Weighted clusters for the spin-1/2 XXZ model on the octahedral lattice, Δ = 2

Spins 1/2 sit on the infinite octahedral lattice (corner-sharing octahedra, as the anions of a cubic perovskite). Its 3D cell has three sites (A1 to A3), and A2(−1,0,0) is A2 shifted by (−1,0,0) cells. Each cell's twelve bonds are equivalent, with J = 1: A1–A2, A1–A2(−1,0,0), A1–A2(0,0,1), A1–A2(−1,0,1), A1–A3, A1–A3(−1,0,0), A1–A3(0,1,0), A1–A3(−1,1,0), A2–A3, A2–A3(0,1,0), A2–A3(0,0,−1), A2–A3(0,1,−1).
H = Σ J (SˣᵢSˣⱼ + SʸᵢSʸⱼ + Δ SᶻᵢSᶻⱼ) counts each bond once, with Δ = 2 and ħ = 1. Bound the ground-state energy per site, e.

Bounds are rounded outwards (lower ones down, upper ones up), and a tiny safety margin can shift even round values. Unless stated otherwise, gaps and percentages come from the printed numbers.

Let t be the mean of ⟨SˣSˣ + SʸSʸ⟩ over the bonds and z that of ⟨SᶻSᶻ⟩ over the bonds. Then e = 4t + 8z. One bond splits by its total Sᶻ, with levels −1, 0, 0.5. Term by term, e ≥ −4 × 1 = −4.0000.

Any state bounds e from above. These repeat a unit along the given cell vectors, perhaps with commuting or disjoint gates on top, so that interval arithmetic can evaluate them on the infinite lattice.
optimized unit | repeated by | e ≤
three unentangled spins | (1,0,0) (0,1,0) (0,0,1) | −0.7777
three spins with 12 commuting gates exp(−iθSᶻSᶻ), one a bond, in local axes | (1,0,0) (0,1,0) (0,0,1) | −0.8967
one 12-site cluster | (1,1,−2) (1,0,1) (0,1,1) | −0.8575
one 12-site cluster joined by three 4-site gates | (1,1,−2) (1,0,1) (0,1,1) | −0.8950

For Anderson's cluster bound, spread one cell's total couplings, 12 for t and 24 for z, over the matching terms in a cluster, to make an operator W. Averaged over its symmetry copies, ⟨W⟩ = 3e in the ground state, so e ≥ λ/3 for its lowest eigenvalue λ. The weights can be tuned, and other terms added with weights that cancel over equivalent places, since neither changes that average. These are six of 48 clusters tried with tuned weights, each the best trade-off of bound and simplicity in its size range, except V, picked as a weaker contrast:
I, a triangle: A1, A2, A3
II, a triangle with four of its 15 neighbours: A1, A2, A3, A1(1,0,0), A3(0,1,0), A1(0,0,−1), A3(0,0,−1)
III, A1 with its eight neighbours: A1, A2, A3, A2(−1,0,0), A2(0,0,1), A3(−1,0,0), A3(0,1,0), A2(−1,0,1), A3(−1,1,0)
IV, A1 with its eight neighbours and two further sites: A1, A2, A3, A2(−1,0,0), A2(0,0,1), A3(−1,0,0), A3(0,1,0), A2(−1,0,1), A3(−1,1,0), A1(1,0,0), A1(−1,0,0)
V, a triangle with six of its 15 neighbours and three further sites: A1, A2, A3, A1(0,−1,0), A1(0,0,−1), A2(−1,0,0), A2(0,−1,0), A3(−1,0,0), A3(0,0,−1), A1(0,−1,−1), A2(−1,−1,0), A3(−1,0,−1)
VI, a square with two of its 18 neighbours and eight further sites: A1, A2, A1(1,0,0), A2(0,0,1), A3, A3(0,1,0), A1(0,1,0), A1(0,−1,0), A2(0,1,0), A2(0,−1,0), A1(1,1,0), A1(1,−1,0), A2(0,1,1), A2(0,−1,1)

The table has certified lower bounds on e, with the number of free weights in brackets. The gap is from a row's best bound to the best trial state's energy, relative to that energy's magnitude, 0.8967.
cluster | sites | bonds | equal weights | tuned weights | added pair terms | added four-site terms | gap | seconds
I | 3 | 3 | −1.3334 | none free | none free | not run | 49% | <0.1
II | 7 | 11 | −1.3616 | −1.1676 (12) | −1.1676 (14) | −1.1141 (94) | 24% | 0.5
III | 9 | 16 | −1.3722 | −1.0928 (2) | none free | −1.0927 (3) | 22% | 1
IV | 11 | 24 | −1.2050 | −1.0915 (4) | −1.0847 (6) | −1.0359 (28) | 16% | 6
V | 12 | 24 | −1.2172 | none free | none free | none free | 36% | 0.6
VI | 14 | 28 | −1.3540 | −1.0799 (6) | −1.0591 (10) | not run | 18% | 7
On IV, tuned weights close 37% of the gap from −1.2050, added pair terms 2.2% and added four-site terms 16%. The 11 sites of IV beat the 12 of V by 0.1813.

Number the sites of VI from 1 to 14. Each row's terms share its weight evenly.
for | terms | equal weight | mean in a ground state of that W | tuned weight
t | 1–2, 1–4, 2–3, 3–4 | 12/7 | −0.166 | 1.27
t | 1–5, 1–6, 2–5, 2–6, 3–5, 3–6, 4–5, 4–6 | 24/7 | −0.167 | 5.01
t | 5–8, 5–10, 5–12, 5–14, 6–7, 6–9, 6–11, 6–13 | 24/7 | −0.004 | 4.57
t | 7–9, 7–13, 8–10, 8–14, 9–11, 10–12, 11–13, 12–14 | 24/7 | −0.282 | 1.15
z | 1–2, 1–4, 2–3, 3–4 | 24/7 | −0.084 | 3.56
z | 1–5, 1–6, 2–5, 2–6, 3–5, 3–6, 4–5, 4–6 | 48/7 | −0.083 | 9.88
z | 5–8, 5–10, 5–12, 5–14, 6–7, 6–9, 6–11, 6–13 | 48/7 | −0.0002 | 7.87
z | 7–9, 7–13, 8–10, 8–14, 9–11, 10–12, 11–13, 12–14 | 48/7 | −0.200 | 2.69
Equal weights let z be −0.200 on 7–9 but −0.0002 on the equivalent 5–8. Tuning gives these two terms the weights 0.34 and 0.98, and both means become −0.075 in a mixture of the tuned W's lowest states. For total Sᶻ = 3, 4, 5, 6, 7, W's lowest levels are −3.2342, −3.2358, −3.2408, 1.2190, 6.0000, and no other sector goes below the least of them. With these rounded weights, interval Cholesky factorization proves W ≥ −3.2409, so e ≥ −1.0803. The table's −1.0799 comes from a separate certificate, with the weights tuned to seven decimals.

That optimum still tells apart operators that the lattice makes equivalent. Added terms equalize the sets (a) and (b) in turn.
set | added terms | mean just before its turn | weight
(a) | Sᶻ₁Sᶻ₃, Sᶻ₂Sᶻ₄ | 0.128 | 0.477
(a) | Sᶻ₅Sᶻ₆ | 0.081 | −1.402
(a) | Sᶻ₇Sᶻ₁₁, Sᶻ₈Sᶻ₁₂, Sᶻ₉Sᶻ₁₃, Sᶻ₁₀Sᶻ₁₄ | 0.130 | 0.925
(b) | SˣSˣ + SʸSʸ on 1–3, 2–4 | 0.152 | 0.53
(b) | SˣSˣ + SʸSʸ on 5–6 | 0.097 | −1.025
(b) | SˣSˣ + SʸSʸ on 7–11, 8–12, 9–13, 10–14 | 0.152 | 0.495
The eight earlier weights are now 0.961, 5.18, 4.893, 0.966, 3.219, 8.189, 9.406, 3.186. With this rounding, W ≥ −3.1774, so e ≥ −1.0592, a gain of 0.0211. With unrounded weights, the two steps bring 31% and 69% of the gain. The table's −1.0591 comes from a separate certificate, with the weights tuned to seven decimals.

The best lower bound is the table's entry for IV with added four-site terms, whose certificate isn't printed. So −1.0359 ≤ e ≤ −0.8967, which is 0.1190 to 0.2582 below the unentangled state's −0.7777. Diagonalizing 12 sites with periods (1,1,1) (1,1,−1) (1,−1,1) gives an uncertified −1.0214.
uncertified mean | optimum of cluster IV | best trial state | difference × coefficient in e
t | −0.1100 | −0.0823 | 0.1108
z | −0.0745 | −0.0710 | 0.0280
The last column adds up to 0.1388, which differs from cluster IV's gap of 0.1392 owing to rounding.

Retuning cluster IV, without added terms, at other values of Δ gives these bounds, beside its uncertified means:
Δ | e ≥ | t | z
0.5 | −0.6752 | −0.14 | −0.06
1 | −0.8001 | −0.13 | −0.07
1.5 | −0.9422 | −0.13 | −0.07
2.5 | −1.2452 | −0.12 | −0.08
3 | −1.4020 | −0.11 | −0.08
4 | −1.7214 | −0.11 | −0.08
Used as a trial state at another Δ, the original ground state has energy e + (4z)(Δ − 2), which can't be below that row's bound. Since e ≤ −0.8967, Δ = 4 gives z ≥ (−1.7214 + 0.8967)/8 ≥ −0.104 and Δ = 0.5 gives z ≤ (−0.6752 + 0.8967)/(−6) ≤ −0.036.